Moment hierarchy for the mixed-spin (1/2, 3/2) Heisenberg model on a bond-depleted pyrochlore lattice, J = (1, 0.8)

Spins 1/2 (A sites) and 3/2 (B sites) sit on an infinite pyrochlore lattice with 1/6 of its bonds removed. Its 3D cell has four sites (A1, A2, B1, B2), and B1(0,1,0) is B1 shifted by (0,1,0) cells. Each cell's ten bonds form two symmetry classes:
class 1, J₁ = 1: A1–B1, A1–B1(0,1,0), A1–B2, A1–B2(1,0,0), A2–B1, A2–B1(0,1,1), A2–B2, A2–B2(1,0,1) (making a connected net)
class 2, J₂ = 0.8: A1–A2, A1–A2(0,0,−1) (making chains)
H = Σ J Sᵢ·Sⱼ counts each bond once, with ħ = 1. Bound the ground-state energy per site, e.

Bounds and proved ranges are rounded outwards (lower ends down, upper ends up). Gaps and percentages come from the printed numbers.

Let c₁, c₂ be the means of ⟨S·S⟩ over each class. Then e = 2c₁ + 0.4 c₂. Squares give a first bound. Their four-spin terms cancel by S×S = iS, and an unbonded pair is given its extreme S·S.
Let S be A1's spin, and L₁ the sum over B1, B1(0,1,0), B2, B2(1,0,0) and L₂ the sum over A2, A2(0,0,−1). For U = −7S − 0.5 L₁ − 0.2 L₂ + iS×(L₁ + 0.4 L₂) and V = 3.5 + S·(L₁ + 0.4 L₂),
  0 ≤ U†·U + V² = 49 + 26S·L₁ + 10.88 S·L₂ + L₁² + 0.8 L₁·L₂ + 0.16 L₂².
On average S·L₁ = 4c₁, S·L₂ = 2c₂, L₁² ≤ 42, L₁·L₂ ≤ 3 + 4c₁ and L₂² ≤ 2, so 107.2 c₁ + 21.76 c₂ ≥ −93.72.
Multiplying by 0.01866 gives e ≥ −1.74882 + R, with the remainder R = −0.00036 c₁ − 0.00605 c₂ (rounded away from zero). Since c₁ ≤ 3/4 and c₂ ≤ 1/4, R ≥ −0.00179. So e ≥ −1.7507.

Any state bounds e from above. These repeat a unit along the given cell vectors, perhaps with commuting or disjoint gates on top, so that interval arithmetic can evaluate them on the infinite lattice.
optimized unit | repeated by | e ≤
four unentangled spins | (1,0,0) (0,1,0) (0,0,1) | −1.4 + 10⁻⁶
four spins with 10 commuting gates exp(−iθSᶻSᶻ), one a bond, in local axes | (1,0,0) (0,1,0) (0,0,1) | −1.6093
one 8-site cluster | (1,0,0) (1,−2,0) (0,0,1) | −1.5292
one 8-site cluster joined by two 3-site gates | (1,0,0) (1,−2,0) (0,0,1) | −1.5866

The matrix ⟨P†Q⟩ over any list of operators is positive semidefinite in every state. A ground state averaged over symmetries keeps its energy, so entries can be equated under translations and 8 point operations, and many vanish or coincide by spin symmetries and time reversal. Optimizing over the remaining entries, or moments, is a semidefinite program, whose dual certificate is verified in interval arithmetic. Lists are centred on A1 and B1, with 1 included, and reach is the sum of an operator's sites' distances from the centre, in bonds. For example, with A1, B1, A2 as sites 0 to 2, the matrix's real part, summed over components, includes
P \ Q | S₀ | S₁ | S₂ | iS₀×S₁ | iS₀×S₂
S₀ | 3/4 | c₁ | c₂ | −c₁ | −c₂
S₁ | c₁ | 15/4 | c₁ | c₁ | 0
S₂ | c₂ | c₁ | 3/4 | 0 | c₂
iS₀×S₁ | −c₁ | c₁ | 0 | 15/8 − (1/2)c₁ | (1/2)c₁
iS₀×S₂ | −c₂ | 0 | c₂ | (1/2)c₁ | 3/8 − (1/2)c₂

rung | operators added (how many at each centre) | moments | e ≥ | relative gap to −1.6093 | uncertified c₁, c₂ | seconds
1 | Sᵢ to reach 1 (7+5) | 9 | −3.0542 | 90% | −1.68, 0.75 | <0.1
2 | Sᵢ to reach 3 (59+49) | 134 | −3.0542 | 90% | −1.68, 0.75 | <0.1
3 | Sᵢ·Sⱼ on bonds to reach 4 (32+30) | 245 | −1.9682 | 22% | −1.03, 0.24 | <0.1
4 | Sᵢ×Sⱼ on bonds to reach 4 (32+30) | 460 | −1.7289 | 7.4% | −0.91, 0.22 | 0.2
5 | rank-2 SᵢSⱼ on bonds to reach 4 (32+30) | 460 | −1.7289 | 7.4% | −0.91, 0.22 | 0.2
6 | products of spins two steps apart to reach 2 (75+54) | 988 | −1.6382 | 1.8% | −0.86, 0.21 | 0.9
7 | three-spin products to reach 2 (60+24) | 1307 | −1.6367 | 1.7% | −0.86, 0.21 | 2
8 | three-spin products to reach 4 (204+144) | 4303 | −1.6334 | 1.5% | −0.86, 0.21 | 23
Rank 2 is the symmetric traceless part of the tensor product, and pairs two steps apart get all three products. Three-spin products live on connected triples, as Sᵢ(Sⱼ·Sₖ) and Sᵢ·(Sⱼ×Sₖ). The levels of a four-arm star require 4c₁ ≥ −3.5, but rungs 1, 2, 3, 4 and 5 have −6.72, −6.72, −4.12, −3.64 and −3.64. Rung 6 has −3.44.

Starting from rung 7's −1.6367, each group of operators is either dropped or extended by one shell, and the extensions' gains were used to choose rung 8:
operators | e ≥ if dropped | next reach (how many) | moments | e ≥ if extended
Sᵢ | −1.6544 | 4 (119+115) | 2293 | −1.6361
Sᵢ·Sⱼ on bonds | −1.6390 | 5 (78+62) | 1758 | −1.6366
Sᵢ×Sⱼ on bonds | −1.6492 | 5 (78+62) | 2207 | −1.6352
rank-2 SᵢSⱼ on bonds | −1.6367 | 5 (78+62) | 2658 | −1.6367
products of spins two steps apart | −1.6500 | 3 (135+90) | 1910 | −1.6365
three-spin products | −1.6382 | 3 (124+88) | 1970 | −1.6337
Dropping Sᵢ costs most, 0.0177 or 65% of that rung's gap. Of the extensions that were run, that of three-spin products gains most, 0.003 or 11% of that rung's gap. Adding Sᵢ·Sⱼ on bonds gained 1.086 at first, but only 0.0023 of that is lost by dropping them now.

Rung 8 raises the −1.7507 worked out above to −1.6334, with a separate certificate that isn't printed. So −1.6334 ≤ e ≤ −1.6093, which is 0.2093 to 0.2334 below the unentangled state's −1.4. Diagonalizing 12 sites with periods (1,1,1) (1,0,−1) (1,−1,0) gives an uncertified −1.6457, which the lower bound rules out for the infinite lattice. Minimizing and maximizing a mean under rung 7 and e ≤ −1.6093 bounds it too.
symmetry-averaged mean | rung 8, uncertified | best trial state | proved range
c₁ | −0.860 | −0.849 | −0.862 to −0.836
c₂ | 0.214 | 0.223 | 0.160 to 0.241
S·S on A1–A2(1,0,0) (2 steps) | 0.207 | not run | 0.148 to 0.241
S·S on A1–B1(0,0,−1) (2 steps) | −0.617 | not run | −0.728 to −0.419
S·S on A1–B1(1,0,0) (3 steps) | −0.651 | not run | −0.790 to −0.435
S·S on A1–A1(1,0,1) (3 steps) | 0.190 | not run | ≥ 0.069
S·S on A1–A1(1,−1,0) (4 steps) | 0.217 | not run | not run

At other values of J₂, rung 7 and a state with commuting gates, its repeating unit and angles chosen afresh for each row, give these bounds, beside the rung's uncertified means:
J₂ | e ≥ | e ≤ | relative gap | c₁ | c₂ | S·S on A1–A2(1,0,0)
0.2 | −1.7018 | −1.6764 | 1.5% | −0.86 | 0.22 | 0.21
0.4 | −1.6799 | −1.6540 | 1.6% | −0.86 | 0.22 | 0.21
0.6 | −1.6581 | −1.6316 | 1.6% | −0.86 | 0.22 | 0.21
1 | −1.6155 | −1.5871 | 1.8% | −0.86 | 0.21 | 0.21
1.2 | −1.5947 | −1.5649 | 1.9% | −0.86 | 0.21 | 0.20
1.6 | −1.5542 | −1.5208 | 2.2% | −0.86 | 0.20 | 0.20